Relaxation rate of a facilitated spin chain

In equilibrium the sites of an infinite chain independently hold 0 or 1, with probabilities 2/3 and 1/3. Site i is redrawn at rate 1 if at least one of the sets {i − 1, i + 1}, {i − 1, i + 3}, {i + 1, i + 3} and {i + 2, i + 3} holds only 1's, and is frozen otherwise. Bound the generator's gap Δ.

All bounds are rounded outwards (lower ones down, upper ones up).

Minus the generator is H = Σhᵢ, where hᵢ = g(1 − average over site i), and the rate g depends on the context, which is written with a dot for that site. A site with 111 on its right is always mobile, so that string can spread to free any site, and only constants are invariant.

On 2 free sites (in parentheses) between fixed ones, the nonzero blocks of H are
0(00,01,10,11)011 (and 3 more with this spectrum): [[1,−1,0,0], [−2,3,0,−1], [0,0,1,−1], [0,−2,−2,4]]/3, characteristic polynomial x(x − 1)(3x² − 6x + 1), eigenvalues 0, (3 − √6)/3, 1, (3 + √6)/3
0(00,01)101 (and 7 more with this spectrum): [[1,−1], [−2,2]]/3, eigenvalues 0, 1
0(00,01,10,11)111 (and 2 more with this spectrum): [[2,−1,−1,0], [−2,3,0,−1], [−2,0,3,−1], [0,−2,−2,4]]/3, eigenvalues 0, 1 (×2), 2
1(01,10,11)001 (and 1 more with this spectrum): [[1,0,−1], [0,1,−1], [−2,−2,4]]/3, eigenvalues 0, 1/3, 5/3

On 3 free sites, the slowest blocks of H are
0(000,001,010,011,100,101,110,111)101: [[1,−1,0,0,0,0,0,0], [−2,3,0,0,0,−1,0,0], [0,0,2,−1,0,0,−1,0], [0,0,−2,3,0,0,0,−1], [0,0,0,0,1,−1,0,0], [0,−2,0,0,−2,5,0,−1], [0,0,−2,0,0,0,3,−1], [0,0,0,−2,0,−2,−2,6]]/3, characteristic polynomial x(x − 1)²(81x⁵ − 486x⁴ + 972x³ − 720x² + 139x − 6), eigenvalues 0, 0.0608, 0.201, 1 (×2), 1.23, …
1(000,001,010,011,100,101,110,111)101: [[2,−1,0,0,−1,0,0,0], [−2,3,0,0,0,−1,0,0], [0,0,2,−1,0,0,−1,0], [0,0,−2,3,0,0,0,−1], [−2,0,0,0,3,−1,0,0], [0,−2,0,0,−2,5,0,−1], [0,0,−2,0,0,0,3,−1], [0,0,0,−2,0,−2,−2,6]]/3, characteristic polynomial x(x − 1)³(x − 2)(9x³ − 36x² + 33x − 2), eigenvalues 0, 0.0652, 1 (×3), 1.29, 2, …

Upper bounds. A test function Σₓe^(ikx)uₓ gives Δ ≤ f/S, its Dirichlet form over its variance, per site. Below, [w] is 1 where the string w occurs and 0 elsewhere. For u = [000000] at k = 0, f sums probability × rate × |change|² over one direction of each move that contributes: 00000(1→0)011 64/19683 × 2/3 × 4; 00000(1→0)101 64/19683 × 2/3 × 1; 00000(1→0)111 32/19683 × 2/3 × 1; 10000(1→0)011 32/19683 × 2/3 × 1. S is the Fourier sum of the covariances at all distances, and both come from unrounded values. The best few distinct bounds from each length of string, with k the best multiple of π/2 or π/3 for each u:
u | mean | covariance at distance 0, 1, … | k | S | f | Δ ≤
[0] | 2/3 | 2/9 | 0 | 2/9 | 50/729 | 25/81
[00] | 4/9 | 20/81, 8/81 | 0 | 4/9 | 56/729 | 14/81
[01] | 2/9 | 14/81, −4/81 | π | 22/81 | 74/729 | 37/99
[000] | 8/27 | 152/729, 80/729, 32/729 | 0 | 376/729 | 40/729 | 5/47
[100] | 4/27 | 92/729, −16/729, −16/729 | π/3 | 92/729 | 56/2187 | 14/69
[0000] | 16/81 | 1040/6561, 608/6561, 320/6561, 128/6561 | 0 | 3152/6561 | 64/2187 | 12/197
[00000] | 32/243 | 0.114, 0.0704, 0.0412, 0.0217, … | 0 | 7840/19683 | 128/6561 | 12/245
[000000] | 64/729 | 0.0801, 0.0508, 0.0313, 0.0183, … | 0 | 0.308 | 256/19683 | 0.0423
Optimizing u on 2, 3, 7, 9 sites (2, 4, 64, 256 parameters, 0.3 s) gives Δ ≤ 0.172, 0.0927, 0.0269, 0.0196 at k = 0.

Lower bounds. Let εₘ be the least nonzero level of m consecutive terms with the worst fixed boundary. Terms more than 3 apart commute, so their products are ≥ 0, and ‖h‖ ≤ 1. Squaring the block and adding its translates, as Knabe did, then gives Δ ≥ (mεₘ − 3²)/(m − 3), which no length below makes positive. More flexibly, a semidefinite program makes Σᵢⱼhᵢhⱼ/(m − |i − j|) − γΣhᵢ/m + Y⊗1 − 1⊗Y ≥ 0 on the block, where Y acts on the excited states of m − 1 terms, within each class of strings that they connect. Over all translates Y cancels and only distant products are missing, so H² ≥ γH and Δ ≥ γ.
m | largest matrix | εₘ ≥ | that boundary | unknowns in Y | γ | seconds
4 | 16 | 0.0281 | 0…011 | 270 | fails (≈ −0.67) | 0.09
5 | 32 | 0.0225 | 0…101 | 1294 | fails (≈ −0.45) | 0.9
6 | 64 | 0.0133 | 0…011 | – | not run | 0.05
7 | 128 | 0.0159 | 0…011 | – | not run | 0.1
8 | 256 | 0.0140 | 0…011 | – | not run | 0.4

So Δ ≤ 0.0196, and none of these lower bounds is positive.